Lowest level of a polyomino of 18 squares with hard, free and attractive walls

· · A B C D
· E F G H I
J K L M · ·
N O · P · ·
Q R · · · ·

In the union of these 18 unit squares, a particle has the energy ∫|∇ψ|² + ∮αψ², so that ∂ψ/∂n + αψ = 0 on the boundary. Here α = −0.5 along the bottom of P and the right of DI; α = 0 (free, or Neumann) along the left of JNQ, the top of E and the bottom of HI; and α = ∞ (hard, ψ = 0) on every other wall. Bound the lowest eigenvalue λ, in the continuum, and decide its sign. Which shared edges matter most to the lower bound?

Bounds are rounded outwards (lower ones down, upper ones up). Gaps and losses come from the printed numbers.

Along a straight run of squares, the energy per unit probability is at least the lowest level of an interval with the same length and end coefficients.

direction | runs | length | α at the ends | level ≥
along x | ABCD | 4 | −0.5, ∞ | −0.230
along x | EFGHI | 5 | −0.5, ∞ | −0.243
along x | JKLM | 4 | 0, ∞ | 0.154
along x | NO, QR | 2 | 0, ∞ | 0.616
along x | P | 1 | ∞, ∞ | 9.869
along y | AFL, JNQ | 3 | ∞, ∞ | 1.096
along y | BGMP | 4 | −0.5, ∞ | −0.230
along y | CH, DI | 2 | 0, ∞ | 0.616
along y | EKOR | 4 | 0, ∞ | 0.154

No square's two runs are cheaper than G's, so slicing gives λ ≥ −0.473.

From above, try a piecewise bilinear ψ with these corner values:

 ·  ·  0  0  0  0  0
 ·  0  0  1  3  7 13
 0  0  0  1  0 10 19
 0  0  0  0  0  ·  ·
 0  0  0  0  0  ·  ·
 0  0  0  ·  ·  ·  ·

Summed over A to R, ∫|∇ψ|² = (4 + 34 + 190 + 690 + 0 + 6 + 24 + 330 + 468 + 0 + 0 + 4 + 4 + 0 + 0 + 0 + 0 + 0)/6 = 877/3 and ∫ψ² = (4 + 52 + 316 + 1236 + 0 + 12 + 66 + 1056 + 5634 + 0 + 0 + 4 + 4 + 0 + 0 + 0 + 0 + 0)/36 = 2096/9. The integral of ψ² is 946/3 where α = −0.5. So λ ≤ 303/524 ≤ 0.5783.

Hersch's method gives each shared edge its own number p, and adds p∫ψ² over that edge to the energy on one side and −p∫ψ² on the other, which changes nothing in total. Each square then separates into intervals with these Robin coefficients at their ends (α at walls), and λ is at least the lowest square's level. The table gives each interval's two coefficients and its ground state, with rounded constants and coordinates measured within the square, and adds up the exact levels, each rounded down.

square | x ends: ground state | y ends: ground state | level ≥
A | (∞, −1.11): sinh(0.581x) | (−0.72, ∞): sin(0.891(1−y)) | −0.338 + 0.794 = 0.456
B | (1.11, −0.76): sinh(0.666x + 0.69) | (−0.69, ∞): sin(0.935(1−y)) | −0.444 + 0.874 = 0.430
C | (0.76, −0.63): sinh(0.578x + 1.0) | (−0.73, ∞): sin(0.876(1−y)) | −0.335 + 0.767 = 0.432
D | (0.63, −0.5): sinh(0.421x + 0.81) | (−0.78, ∞): sin(0.795(1−y)) | −0.178 + 0.631 = 0.453
E | (∞, −0.92): sin(0.486x) | (0.21, 0): cos(0.443(1−y)) | 0.236 + 0.196 = 0.432
F | (0.92, −0.79): sinh(0.757x + 1.2) | (0.4, 0.72): cos(1.00y − 0.38) | −0.573 + 1.004 = 0.431
G | (0.79, −1.19): cosh(1.24x + 0.76) | (1.94, 0.69): cos(1.40y − 0.94) | −1.526 + 1.966 = 0.440
H | (1.19, −0.62): sinh(0.376x + 0.33) | (0, 0.73): cos(0.763y) | −0.142 + 0.582 = 0.440
I | (0.62, −0.5): sinh(0.428x + 0.85) | (0, 0.78): cos(0.783y) | −0.183 + 0.613 = 0.430
J | (0, −1.32): cosh(1.47x) | (0.07, ∞): sin(1.61(1−y)) | −2.155 + 2.605 = 0.450
K | (1.32, −0.7): sinh(0.503x + 0.40) | (1.54, −0.21): sin(0.829y + 0.49) | −0.253 + 0.687 = 0.434
L | (0.7, −1.02): cosh(1.07x + 0.78) | (∞, −0.4): sin(1.26y) | −1.149 + 1.598 = 0.449
M | (1.02, ∞): sin(2.04(1−x)) | (3.05, −1.94): sinh(1.92y + 0.74) | 4.142 − 3.692 = 0.450
N | (0, −0.22): cosh(0.487x) | (1.05, −0.07): cos(0.822y − 0.91) | −0.238 + 0.675 = 0.437
O | (0.22, ∞): sin(1.70(1−x)) | (1.09, −1.54): cosh(1.56y + 0.86) | 2.888 − 2.447 = 0.441
P | (∞, ∞): sin(πx) | (−0.5, −3.05): cosh(3.07y − 0.16) | 9.869 − 9.415 = 0.454
Q | (0, 0.75): cos(0.771x) | (∞, −1.05): sinh(0.389y) | 0.594 − 0.152 = 0.442
R | (−0.75, ∞): sin(0.845(1−x)) | (∞, −1.09): sinh(0.524y) | 0.713 − 0.275 = 0.438

Hence λ ≥ 0.430, set by B and I. Subdividing tightens this. Each row below uses the optimal p on its grid for the lower bound, and Rayleigh–Ritz with piecewise biquadratic functions for the upper one. The best trial state's kinetic energy is 1.11. Graded parts grow as 1:3:5:… from both ends.

parts per side | numbers p | functions | lower | upper | gap/kinetic energy | time
1 | 24 | 63 | 0.436 | 0.500 | 5.8% | 6 ms
2 equal | 120 | 273 | 0.446 | 0.490 | 4.0% | 10 ms
4 graded | 528 | 1125 | 0.460 | 0.481 | 1.9% | 40 ms
8 graded | 2208 | 4557 | 0.4676 | 0.4765 | 0.80% | 0.1 s
16 graded | 9024 | 18333 | 0.4712 | 0.4750 | 0.34% | 0.8 s

The attraction is too weak to pull λ below zero, which the printed certificate is the first to prove.

The undivided squares give 0.4362 with optimal p. Here one edge at a time is held at p = 0, a plain Neumann cut, and the others are re-optimized.

edge | size of its best p | λ ≥ | loss
D–I | 0.79 | 0.0166 | 0.4196
H–I | 0.62 | 0.1647 | 0.2715
G–H | 1.19 | 0.3079 | 0.1283
C–H | 0.73 | 0.3663 | 0.0699
G–M | 1.95 | 0.3895 | 0.0467
C–D | 0.63 | 0.4052 | 0.0310
B–G | 0.69 | 0.4221 | 0.0141
B–C | 0.76 | 0.4248 | 0.0114
F–G | 0.79 | 0.4305 | 0.0057
A–B | 1.12 | 0.4321 | 0.0041
L–M | 1.02 | 0.4325 | 0.0037
E–F | 0.92 | 0.4344 | 0.0018
A–F | 0.72 | 0.4344 | 0.0018
M–P | 3.05 | 0.4351 | 0.0011

No other edge costs more than the last row. The largest p, 3.05 at M–P, isn't the most needed: its two squares hold 0.1% of the best trial state, and those of D–I hold 78%.